Partition function of an Ising spin glass on a 3×3 square grid

Spins σ = ±1 on sites a to i have H = −ΣJσσ′ over 12 bonds.
J = 1: ab, ad, bc, cf, dg, eh, fi, gh, hi
J = −1: be, de, ef
Bound ln Z at kT = 2.

Bounds are rounded outwards (lower ones down, upper ones up), and the gaps between them come from the printed numbers.

As a trial state, keep only the tree ad, bc, be, cf, de, dg, fi, hi. Correlations multiply along it, with t = tanh(1/2) = 0.4621, so the other bonds' J⟨σσ⟩ are: ab via de, t³; ef via bc, t³; eh via bcfi, −t⁵; gh via debcfi, t⁷. Gibbs–Bogoliubov adds (2t³ − t⁵ + t⁷)/T to 9 ln 2 + 8 ln cosh(1/2), so ln Z ≥ 7.289. Retuning the tree's correlations gives 7.341, with be moving most, to −0.69.

If a random tree contains each bond with probability ρ, then H is the mean of tree models with couplings J/ρ, and convexity bounds ln Z from above. With the two trees
ad, bc, be, de, dg, ef, fi, hi
ab, ad, bc, cf, eh, fi, gh, hi
equally likely, ln Z ≤ 9 ln 2 + 4 ln cosh(1) + 4 ln cosh(1/2) ≤ 8.454. Over all 192 spanning trees, ρ is the effective resistance: 7/12 on be, de, ef, eh; 17/24 on ab, ad, bc, cf, dg, fi, gh, hi. That gives 8.316.

Any n sites can hold Σρ ≤ n − 1, and within that limit the best ρ evens out |J|/ρ. The densest part is the whole graph, with Σ|J| = 12 for eight tree bonds. So ln Z ≤ 9 ln 2 + 8 ln cosh(3/4) ≤ 8.305, whatever the signs.

Splitting Z by the relative signs of some spins merges them into one, which feels the sum of their fields. Each line bounds one branch's ln Z with its own best ρ, after any constant ΣJσσ′/T among the merged spins.
e = g: field −b − f + 2h; 8 ln 2 + ln cosh(1) + 4 ln cosh(3/4) + 2 ln cosh(1/2) ≤ 7.2523
e = −g: field −b − 2d − f; 8 ln 2 + ln cosh(1) + 4 ln cosh(3/4) + 2 ln cosh(1/2) ≤ 7.2523
e = g = i: field −b + 3h; 7 ln 2 + ln cosh(3/2) + 5 ln cosh(1/2) ≤ 6.3081
e = g = −i: field −b − 2f + h; 7 ln 2 + ln cosh(1) + 2 ln cosh(3/4) + 3 ln cosh(1/2) ≤ 6.1627
e = −g = i: field −b − 2d + h; 7 ln 2 + ln cosh(1) + 2 ln cosh(3/4) + 3 ln cosh(1/2) ≤ 6.1627
e = −g = −i: field −b − 2d − 2f − h; 7 ln 2 + 2 ln cosh(1) + 3 ln cosh(5/6) + ln cosh(1/2) ≤ 6.7793
e = g = i = a: field d + 3h; 6 ln 2 + ln cosh(3/2) + 3 ln cosh(1/2) ≤ 5.3747
e = g = i = −a: field −2b − d + 3h; 6 ln 2 + ln cosh(3/2) + ln cosh(1) + 3 ln cosh(1/2) ≤ 5.8085
e = g = −i = a: field d − 2f + h; 6 ln 2 + ln cosh(1) + 4 ln cosh(1/2) ≤ 5.0732
e = g = −i = −a: field −2b − d − 2f + h; 6 ln 2 + 3 ln cosh(1) + 2 ln cosh(1/2) ≤ 5.7005
e = −g = i = a: field −d + h; 6 ln 2 + 4 ln cosh(1/2) ≤ 4.6394
e = −g = i = −a: field −2b − 3d + h; 6 ln 2 + ln cosh(3/2) + ln cosh(1) + 3 ln cosh(1/2) ≤ 5.8085
e = −g = −i = a: field −d − 2f − h; 6 ln 2 + ln cosh(1) + 4 ln cosh(1/2) ≤ 5.0732
e = −g = −i = −a: field −2b − 3d − 2f − h; 6 ln 2 + ln cosh(3/2) + 3 ln cosh(1) + ln cosh(1/2) ≤ 6.4358
The table sums Z over these branches and those of further splits, giving each its own retuned tree for the lower bound. The spins are picked greedily for the upper bound, in an untimed search. Gaps are relative to ln Z − 9 ln 2, which by enumeration is 1.440.
spins merged | ln Z ≥ | ln Z ≤ | gap | time
eg | 7.527 | 7.946 | 29% | 0.06 s
egi | 7.609 | 7.774 | 11% | 0.06 s
egia | 7.659 | 7.709 | 3.5% | 0.06 s
egiac | 7.677 | 7.678 | 0.069% | 0.03 s

Of four rings of 4 bonds, dehg and efih are frustrated. Enumeration gives the levels −10 (×2), −8 (×8), −6 (×26), −4 (×64), … and ln Z = 7.678. Bethe's choice ρ = 1 gives 7.680, which the bounds already show to be too high. At other temperatures, without branching, ln Z is bounded as follows.
T | tree ≥ | exact | reweighted ≤
8 | 6.30 | 6.33 | 6.38
4 | 6.49 | 6.61 | 6.79
1 | 11.06 | 11.32 | 13.09
1/2 | 20.73 | 20.77 | 24.72